A separable force with a repulsive part

(a) An s wave u(r), with u(0) = 0, has the energy ∫u′² − g(∫Au)² + h(∫Bu)², where A = e^(−r), B = e^(−4r), g = 8 and h = 24. Enclose its lowest energy E₀.
(b) As in (a), with g = 60.

Bounds are rounded outwards (lower ones down, upper ones up), and the test's values are rounded towards 1. Gaps and percentages come from the rounded numbers as printed.

(a) Dropping both positive terms, E₀ ≥ −g∫A² = −8(1/2) = −4. To keep the kinetic energy, let [·, ·] be the form of the inverse of κ² − d²/dr², so that [e^(−ar), e^(−br)] = 1/((a + b)(a + κ)(b + κ)). By Cauchy–Schwarz, E₀ ≥ −κ² exactly when g([A, A] − [A, B]²/(1/h + [B, B])) ≤ 1.

Without the repulsion, κ = 9/8 passes, as g[A, A] = 8(32/289) = 256/289 ≤ 1. So E₀ ≥ −81/64.

At κ = 1, [A, A] = 1/8, [A, B] = 1/50 and [B, B] = 1/200. The test gives 8(1/8 − (1/50)²/(7/150)) ≤ 0.932, so E₀ ≥ −1.

At κ = 7/8, [A, A] = 32/225, [A, B] = 64/2925 and [B, B] = 8/1521. The test gives 8(32/225 − (64/2925)²/(571/12168)) ≥ 1.056, so E₀ < −49/64.

So −1.000 ≤ E₀ ≤ −0.765, a gap of 27% of the binding energy. Numerically (uncertified) E₀ ≈ −0.8618. On the same scale the lower bounds −4.000, −1.266 and −1.000 miss it by 364%, 47% and 16%, and the upper by 11%.

(b) Dropping both positive terms, E₀ ≥ −g∫A² = −60(1/2) = −30.

Without the repulsion, κ = 5 passes, as g[A, A] = 60(1/72) = 5/6 ≤ 1. So E₀ ≥ −25.

At κ = 9/2, [A, A] = 2/121, [A, B] = 4/935 and [B, B] = 1/578. The test gives 60(2/121 − (4/935)²/(301/6936)) ≤ 0.967, so E₀ ≥ −81/4.

At κ = 13/3, [A, A] = 9/512, [A, B] = 9/2000 and [B, B] = 9/5000. The test gives 60(9/512 − (9/2000)²/(163/3750)) ≥ 1.026, so E₀ < −169/9.

So −20.25 ≤ E₀ ≤ −18.77, a gap of 7.6% of the binding energy. Numerically (uncertified) E₀ ≈ −19.407. On the same scale the lower bounds −30.00, −25.00 and −20.25 miss it by 55%, 29% and 4.3%, and the upper by 3.3%.